A particle in a polyomino of 16 squares with four partitions

· · · A · ·
· · B C · ·
· D E F · ·
· G H I J K
L M N O · ·
· · · P · ·

A to P are unit squares. Walls of zero thickness stand between D and G, between E and F, between E and H and between H and N. Bound the lowest eigenvalue λ of the continuum −∇² in the lettered region, with ψ = 0 on its walls. Then bound the probabilities of some well-occupied squares.

Bounds, including those on probabilities, are rounded outwards (lower ones down, upper ones up). Gaps and the probabilities' ranges come from the printed bounds.

Enlarging the region lowers λ, so the enclosing 6×6 box gives λ ≥ π²(1/36 + 1/36) ≥ 0.5483. Rounding it into a disc of the same area 16 also lowers it (Faber–Krahn), so λ ≥ 2.4048²π/16 ≥ 1.135. Along a wall-to-wall chord of length ℓ, the kinetic energy is at least π²/ℓ² per unit probability. Summed over the axis-parallel chords through a point, 1/ℓ² is 1/36 + 1/25 = 61/900 in I; 1/36 + 1/16 = 13/144 in O; 1/36 + 1/4 = 5/18 in C; 1/25 + 1/4 = 29/100 in G; 1/16 + 1/4 = 5/16 in M; 1/4 + 1/4 = 1/2 in B and E; and no less in A, D, F, H, J, K, L, N and P. So λ ≥ 61π²/900 ≥ 0.6689.

The inscribed 1×6 rectangle ACFIOP gives λ ≤ 37π²/36 ≤ 10.15. A better trial state mixes the normalized ground states of four rectangles, each extended by zero: u₁ on ACFIOP (1×6, level 10.15), u₂ on GHIJK (5×1, level 10.27), u₃ on LMNO (4×1, level 10.49) and u₄ on BC (2×1, level 12.34). Where they overlap, (∫uᵢuⱼ, ∫∇uᵢ·∇uⱼ) is (0.281, 0.189) for u₁u₂; (0.0876, 0.0782) for u₁u₃; (0.219, 0.601) for u₁u₄. These are rounded to the safe side, and ψ = 10u₁ + 9u₂ + 2u₃ + 3u₄ has ∫ψ² ≥ 261.224 and ∫|∇ψ|² ≤ 2073.098, so λ ≤ 7.937.

Hersch's method gives each shared edge its own number p, and adds p∫ψ² over that edge to the energy on one side and −p∫ψ² on the other, which changes nothing in total. Each square then separates into intervals with these Robin coefficients at their ends (∞ at walls), and λ is at least the lowest square's level. The table gives each interval's two coefficients and its ground state, with rounded constants and coordinates measured within the square, and adds up the exact levels, each rounded down.

square | x ends: ground state | y ends: ground state | level ≥
A | (∞, ∞): sin(πx) | (−2.2, ∞): sinh(2.14(1−y)) | 9.86 − 4.58 = 5.28
B | (∞, −0.7): sin(0.921x) | (1.1, ∞): sin(2.06(1−y)) | 0.84 + 4.24 = 5.08
C | (0.7, ∞): sin(1.92(1−x)) | (0.2, 2.2): sin(1.22(1−y) + 0.51) | 3.68 + 1.49 = 5.17
D | (∞, −2.2): sinh(2.14x) | (∞, ∞): sin(πy) | −4.58 + 9.86 = 5.28
E | (2.2, ∞): sin(2.33(1−x)) | (∞, −1.1): sinh(0.553y) | 5.41 − 0.31 = 5.10
F | (∞, ∞): sin(πx) | (−2.1, −0.2): cosh(2.17(1−y) − 0.093) | 9.86 − 4.70 = 5.16
G | (∞, 0.5): sin(1.84x) | (−0.3, ∞): sin(1.35(1−y)) | 3.37 + 1.82 = 5.19
H | (−0.5, −2.1): cosh(2.19x − 0.23) | (∞, ∞): sin(πy) | −4.78 + 9.86 = 5.08
I | (2.1, 2.1): cos(1.75x − 0.88) | (0.7, 2.1): cos(1.43y − 0.46) | 3.06 + 2.04 = 5.10
J | (−2.1, 2.2): sinh(2.10(1−x) + 1.9) | (∞, ∞): sin(πy) | −4.41 + 9.86 = 5.45
K | (−2.2, ∞): sinh(2.14(1−x)) | (∞, ∞): sin(πy) | −4.58 + 9.86 = 5.28
L | (∞, −2.2): sinh(2.14x) | (∞, ∞): sin(πy) | −4.58 + 9.86 = 5.28
M | (2.2, 0.7): sin(1.44x + 0.58) | (∞, 0.3): sin(1.74y) | 2.08 + 3.03 = 5.11
N | (−0.7, −2): cosh(2.12x − 0.34) | (∞, ∞): sin(πy) | −4.49 + 9.86 = 5.37
O | (2, ∞): sin(2.29(1−x)) | (2.2, −0.7): sinh(0.163y + 0.074) | 5.23 − 0.03 = 5.20
P | (∞, ∞): sin(πx) | (∞, −2.2): sinh(2.14y) | 9.86 − 4.58 = 5.28

Hence λ ≥ 5.08, set by B and H. Subdividing tightens this. Each row below uses the optimal p on its grid for the lower bound, and Rayleigh–Ritz with piecewise biquadratic functions for the upper one. Graded parts grow as 1:3:5:… from both ends.

parts per side | numbers p | functions | lower | upper | gap/upper | time
1 | 16 | 32 | 5.17 | 6.36 | 19% | 6 ms
2 equal | 96 | 192 | 5.27 | 6.24 | 16% | 20 ms
4 equal | 448 | 896 | 5.60 | 6.13 | 8.6% | 50 ms
8 equal | 1920 | 3840 | 5.80 | 6.08 | 4.6% | 0.2 s
8 graded | 1920 | 3840 | 5.92 | 6.05 | 2.1% | 0.2 s
16 graded | 7936 | 15872 | 5.997 | 6.032 | 0.58% | 0.8 s

The certificate's 5.08 closes 81% of the gap between Faber–Krahn's 1.135 and the upper bound 6.032.

Add a potential ±v where the ground state has probability P. As a trial state it gives λ(±v) ≤ λ ± vP, so with λ ≤ 6.032, Hersch's lower bounds on λ(+v) and λ(−v) confine P.

place | v | λ(+v) ≥ | λ(−v) ≥ | proved range of P | best trial state
I | 1 | 6.466 | 5.402 | 43.4% to 63.0% | 54.0%
O | 1 | 6.154 | 5.734 | 12.2% to 29.8% | 20.5%
H | 2 | 6.091 | 5.801 | 2.9% to 11.6% | 6.9%
F | 2 | 6.066 | 5.832 | 1.7% to 10.0% | 5.6%